Boundary terms in a cluster bound for the extended Hubbard model of poly(2,5-pyrrolylene oxide)

An infinite chain of C4H3NO units is modelled by one π orbital on each of the sites A, B, C, D (carbon); E (NH); F (two-coordinate oxygen). Each cell's bonds, with the far end's cell offset in brackets, are of four types:
  α: A–B, C–D, with t = 2.6
  β: B–C, with t = 2.2
  γ: A–E, D–E, with t = 2.1
  δ: D–F, F–A(1), with t = 1.8
Coordination numbers are 3 for A and D, and 2 for B, C, E and F.

  H = Σ_bonds [−t T_ij + V q_i q_j] + Σ_sites [(U/2) q_i² + ε q_i],

with T_ij = Σ_σ (c†_iσ c_jσ + h.c.) and q_i = n_i − Z_i. Here V = 3 and U = 10; ε = 0, Z = 1 on A, B, C and D; ε = −1, Z = 2 on E; ε = −2, Z = 2 on F. Energies are in eV. There are n = 4/3 electrons per site, or 8 per cell, and e is the ground-state energy per site.

Take the cluster A0 B0 C0 D0 E0 F0, with sites numbered 1 to 6 in that order. Sites are named by position, so B1 is site B of cell 1. Which equalities between the means of equivalent operators raise its lower bound on e most, starting from equal weights?

Bounds are rounded outwards (lower ones down, upper ones up). Gaps and percentages come from the printed numbers.

Averaging a ground state over the lattice's symmetries keeps its energy and gives equivalent terms equal means. The equivalent sites are A ~ D and B ~ C. So if a cluster operator h has the same total coefficient, for each type of term, as one cell of H − μ Σ q_i, then 6e = ⟨h⟩, which is at least the lowest level λ of h over all sectors of particle number and Sᶻ. Each bound has its own best μ, and a cluster's means refer to a mixture of the lowest states of h with the right density. The cluster has the bonds α 12 34, β 23, γ 15 45, δ 46. Equal weights give
  h = −2.6(T_12 + T_34) − 2.2 T_23 − 2.1(T_15 + T_45) − 3.6 T_46 + 5(q_1² + q_2² + q_3² + q_4² + q_5² + q_6²) + 3(q_1 q_2 + q_1 q_5 + q_2 q_3 + q_3 q_4 + q_4 q_5) + 6 q_4 q_6 − q_5 − 2 q_6 − μ[(q_1 + q_2 + q_3 + q_4 + q_5 + q_6)],
and e ≥ −1.4660 at μ ≈ 0.00. The largest sector has 400 states. Some of the means that should agree are (uncertified)
  q_1² 0.273, q_4² 0.334;
  T_12 1.517, T_34 1.425;
  q_1 q_2 −0.196, q_3 q_4 −0.177;
  T_15 0.546, T_45 0.513;
  q_2 0.024, q_3 0.091.

Upper bounds come from trial states. Uncorrelated sites, filled at random so as to minimize just the on-site terms, have energy 0. A Hartree–Fock state (local spins up to 0.30, hardly any net spin) gives e ≤ −1.0967. Matrix-product states of bond dimension 16 and 40 give e ≤ −1.3340 and −1.3342. A gap is the distance from a lower bound to −1.3342, relative to the energy 1.3342 gained over the uncorrelated sites.

If operators O₁ and O₂ are equivalent in the lattice, a multiple of O₁ − O₂ may be added to h, and the best one forces ⟨O₁⟩ = ⟨O₂⟩. We write S_i for the spin at i, X_ij = Σ_σ (c†_iσ c_jσ + h.c.)(n_i,−σ − ½), Y_ij = Σ_σ (c†_iσ c_jσ + h.c.)(n_i,−σ − n_j,−σ)² and S_ij = ½ c†_i σ c_j + h.c. (σ being the Pauli matrices). For the five types of operator whose means disagree most, among simple ones on up to three orbitals, imposing just the most violated relation gives
  Y_12 − Y_34, with mean 0.162: e ≥ −1.4596;
  q_3 T_12 − q_2 T_34, with mean 0.128: e ≥ −1.4620;
  q_4² T_12 − q_1² T_34, with mean 0.120: e ≥ −1.4540;
  X_34 − X_21, with mean 0.119: e ≥ −1.4619;
  T_24 − T_13, with mean 0.104: e ≥ −1.4639.
Each step below makes such trials and keeps the best, reoptimizing all coefficients. An arrow is a translation, and ~ another symmetry.
step | O₁ | O₂ | their sites | ⟨O₁⟩, ⟨O₂⟩ before | both after | lower bound | its rise as a share of the starting gap
1 | q_4² T_12 | q_1² T_34 | D0 A0 B0 ~ A0 C0 D0 | 0.511, 0.391 | 0.457 | −1.4540 | 9.1%
2 | Y_35 | Y_25 | C0 E0 ~ B0 E0 | −0.077, −0.200 | −0.127 | −1.4398 | 11%
3 | Y_12 | Y_34 | A0 B0 ~ C0 D0 | 1.441, 1.193 | 1.261 | −1.4254 | 11%
4 | S_2·S_15 | S_3·S_45 | B0 A0 E0 ~ C0 D0 E0 | 0.245, 0.158 | 0.179 | −1.4103 | 11%
5 | q_3² T_15 | q_2² T_45 | C0 A0 E0 ~ B0 D0 E0 | 0.191, 0.148 | 0.175 | −1.4069 | 2.6%
6 | T_24 | T_13 | B0 D0 ~ A0 C0 | −0.027, −0.134 | −0.078 | −1.4043 | 2.0%
7 | X_34 | X_21 | C0 D0 ~ B0 A0 | 0.081, 0.017 | 0.068 | −1.4033 | 0.8%
8 | q_4 | q_1 | D0 ~ A0 | 0.081, 0.038 | 0.071 | −1.3965 | 5.2%
9 | S_3·S_14 | S_2·S_14 | C0 A0 D0 ~ B0 A0 D0 | 0.053, 0.011 | 0.034 | −1.3929 | 2.7%

At step 4 the largest mismatch, 0.091 between T_24 and T_13, would have gained 0.0015, against 0.0151 for the one kept. Steps 1, 2, 3, 4, 5, 6, 7 and 9 bring in operators that h did not contain. Rounded to three decimals, the final certificate, at μ = −0.593, adds to h
  1.687(q_4² T_12 − q_1² T_34) + 0.308(Y_35 − Y_25) + 0.828(Y_12 − Y_34) + 2.213(S_2·S_15 − S_3·S_45) + 0.58(q_3² T_15 − q_2² T_45) + 0.608(T_24 − T_13) + 1.802(X_34 − X_21) + 2.671(q_4 − q_1) + 0.941(S_3·S_14 − S_2·S_14).
With 0, 1, 2, … electrons the lowest levels are about 94.26, 66.42, 43.80, 26.84, 13.57, 3.23, −3.46, −7.79, −8.357, −8.30, 0.46, 15.10, 31.37. The proved minimum gives e ≥ −8.3574/6 = −1.3929.

Optimizing the weights of H's terms imposes 8 relations and gives −1.3986. Whole families, with P_ij = c†_i↑ c†_i↓ c_j↓ c_j↑ + h.c. and R_kij = c†_k↑ c†_k↓ (c_i↓ c_j↑ + c_j↓ c_i↑) + h.c., add to that:
family | more relations | lower bound | share of that gap closed
+ S_k·S_ij | 14 | −1.3800 | 29%
+ q_k S_i·S_j | 14 | −1.3811 | 27%
+ T_ij | 2 | −1.3830 | 24%
+ q_k² T_ij | 14 | −1.3843 | 22%
+ R_kij | 14 | −1.3858 | 20%
+ q_k T_ij | 14 | −1.3880 | 16%
+ X_ij | 10 | −1.3906 | 12%
+ Y_ij | 4 | −1.3926 | 9.3%
+ q_i q_j² | 10 | −1.3926 | 9.3%
+ q_k² S_i·S_j | 14 | −1.3936 | 7.8%
+ S_i·S_j | 4 | −1.3964 | 3.4%
+ q_k q_i q_j | 4 | −1.3964 | 3.4%
+ q_i q_j | 2 | −1.3968 | 2.8%
+ P_ij | 4 | −1.3973 | 2.0%
+ q_i² q_j² | 4 | −1.3981 | 0.8%
+ the families on up to two orbitals together | 40 | −1.3753 | 36%
+ the families on up to three orbitals together | 128 | −1.3734 | 39%
The first eight families' largest mismatches at the optimized weights are S_3·S_14 0.072 against S_2·S_14 −0.004; q_1 S_3·S_4 −0.008 against q_4 S_1·S_2 −0.020; T_24 −0.027 against T_13 −0.148; q_1² T_24 0.006 against q_4² T_13 −0.064; R_423 −0.008 against R_123 −0.048; q_1 T_23 0.111 against q_4 T_23 0.066; X_41 0.010 against X_14 −0.035; Y_24 −0.004 against Y_13 −0.056.
The last row took 15 s from a warm start, and the nine chosen relations reach 79% of its gain over their starting point.

The gap 0.0392 of the best bound splits among the terms of H by the difference of their uncertified means:
term | coefficient per site | mean in the bound | in the best trial state | part of the gap
q_i² on A and D | 5/3 | 0.2984 | 0.2848 | −0.023
q_i² on B and C | 5/3 | 0.2950 | 0.2858 | −0.015
q_i² on F | 5/6 | 0.0760 | 0.0569 | −0.016
q_i on F | −1/3 | −0.0746 | −0.0562 | −0.006
T_ij on α bonds | −13/15 | 1.4744 | 1.5078 | −0.029
q_i q_j on α bonds | 1 | −0.1902 | −0.1948 | −0.005
T_ij on β bonds | −11/30 | 0.8351 | 0.7541 | 0.030
q_i q_j on β bonds | 0.5 | −0.0941 | −0.0826 | 0.006
T_ij on γ bonds | −0.7 | 0.5582 | 0.5561 | 0.001
T_ij on δ bonds | −0.6 | 0.4602 | 0.3265 | 0.080
q_i q_j on δ bonds | 1 | −0.0399 | −0.0241 | 0.016
Three smaller terms, not listed, make up −0.00003.

Result: −1.3734 ≤ e ≤ −1.3342 eV, a gap of 2.9%. The lower bound comes from adding the families on up to three orbitals together, by a separate certificate that is not shown. The best mean-field energy found, −1.0967, is too high by 0.2375 to 0.2767.